Certified correlations of the spin-½ Heisenberg ladder with unequal legs

Each cell n ∈ ℤ has spins aₙ and bₙ of length ½ (ħ = 1), and

H = Σₙ [aₙ·aₙ₊₁ − 0.5 bₙ·bₙ₊₁ + 0.5 aₙ·bₙ].

Bound the mean of O = bₙ·aₙ₊₂, averaged over n, in every ground state, and then other correlations.

Bounds, including those on probabilities, are rounded outwards (lower ones down, upper ones up). Widths and probabilities come from the printed bounds.

The spectrum of O runs from −0.75 to 0.25. A matrix-product state of bond dimension χ = 48 has energy at most U = −0.5948 per cell. A ground state of H is a trial state for H + tΣₙO, so if that operator's energy is at least L(t), then t⟨O⟩ ≥ L(t) − U.

For t = 0.5, that operator is the sum of the translates of

K = 0.5 a₂·a₃ + 0.5 a₃·a₄ − 0.25 b₁·b₂ − 0.25 b₂·b₃ + 0.12 a₂·b₂ + 0.38 a₃·b₃ + 0.38 b₁·a₃ + 0.12 b₂·a₄.

The sectors of K begin at −0.62 for total spin 0, −0.730 for 1, −0.7314 for 2 and 0.375 for 3. So ⟨O⟩ ≥ (−0.732 + 0.5948)/0.5 ≥ −0.275.

For t = −1, take

K = 0.49 a₁·a₂ + 0.51 a₂·a₃ − 0.5 b₁·b₂ + 0.38 a₁·b₁ + 0.12 a₂·b₂ − b₁·a₃.

The sectors of K begin at −0.7961 for total spin ½, −0.794 for 3/2 and 0 for 5/2. So ⟨O⟩ ≤ (−0.797 + 0.5948)/(−1) ≤ 0.203.

Averaged over translations, any state's density matrix on the consecutive sites a₁, b₁, a₂, b₂, a₃, b₃, a₄, b₄, a₅, b₅ (written a₁…b₅) has equal marginals on its first and last eight spins. Minimizing the energy over all such matrices, at round values of t picked with hindsight from the optimization below, gives:

t | L(t) | ⟨O⟩
−1 | −0.645 | ≤ 0.051
−0.5 | −0.614 | ≤ 0.039
−0.2 | −0.6088 | ≤ 0.070
0.2 | −0.6357 | ≥ −0.205
0.5 | −0.685 | ≥ −0.181
1 | −0.854 | ≥ −0.260

With t optimized for each side, and shown rounded, the interval closes as follows. Each row rests on separate certificates, which are not printed. Widths are fractions of the operator's spectral range.

best cluster tried of each length, by L(0) | L(0) | best t (lower, upper) | ⟨O⟩ | width | time
a₁…a₃ | −0.656 | 0.413, −0.82 | −0.431 to 0.119 | 55% | 0.06 s
b₁…a₄ | −0.653 | 0.545, −0.92 | −0.258 to 0.088 | 35% | 0.09 s
a₁…a₄ | −0.640 | 0.4465, −0.93 | −0.220 to 0.077 | 30% | 0.1 s
b₁…a₅ | −0.640 | 0.4286, −0.956 | −0.205 to 0.076 | 28% | 0.2 s
a₁…a₅ | −0.618 | 0.387, −0.529 | −0.204 to 0.040 | 24% | 0.3 s
a₁…b₅ | −0.617 | 0.4273, −0.50 | −0.177 to 0.037 | 21% | 1 s

Without any U, a₁…b₅ allows −0.75 to 0.25; with U = −0.397 (χ = 1), −0.457 to 0.197; with U = −0.576 (χ = 2), −0.216 to 0.067; with U = −0.5916 (χ = 4), −0.185 to 0.043.

The same method bounds other means. The last two columns, from the density matrix that gives L(0) and from the trial state, are uncertified.

operator | spectral range | proved on a₁…b₅ | width | at L(0) | trial state
aₙ·aₙ₊₁ | 1 | −0.468 to −0.381 | 8.7% | −0.443 | −0.422
bₙ·bₙ₊₁ | 1 | 0.134 to 0.25 | 12% | 0.226 | 0.222
aₙ·bₙ | 1 | −0.251 to −0.005 | 25% | −0.119 | −0.123
bₙ·aₙ₊₁ | 1 | −0.069 to 0.105 | 17% | 0.025 | 0.027
bₙ·aₙ₊₂ | 1 | −0.177 to 0.037 | 21% | −0.065 | −0.058
aₙ·aₙ₊₂ | 1 | 0.118 to 0.239 | 12% | 0.191 | 0.171
bₙ·bₙ₊₂ | 1 | 0.020 to 0.25 | 23% | 0.243 | 0.240
bₙ·aₙ₊₃ | 1 | −0.081 to 0.103 | 18% | 0.014 | 0.009
aₙ·aₙ₊₃ | 1 | −0.323 to −0.028 | 30% | −0.188 | −0.127

These averages over n have consequences. The spins aₙ and aₙ₊₁ are entangled for at least some n, as −0.381 < −0.25, the limit for separable states, and form a singlet with mean probability 63.1 to 71.8%. The signs of ⟨bₙ·aₙ₊₁⟩, ⟨bₙ·aₙ₊₂⟩ and ⟨bₙ·aₙ₊₃⟩ stay open.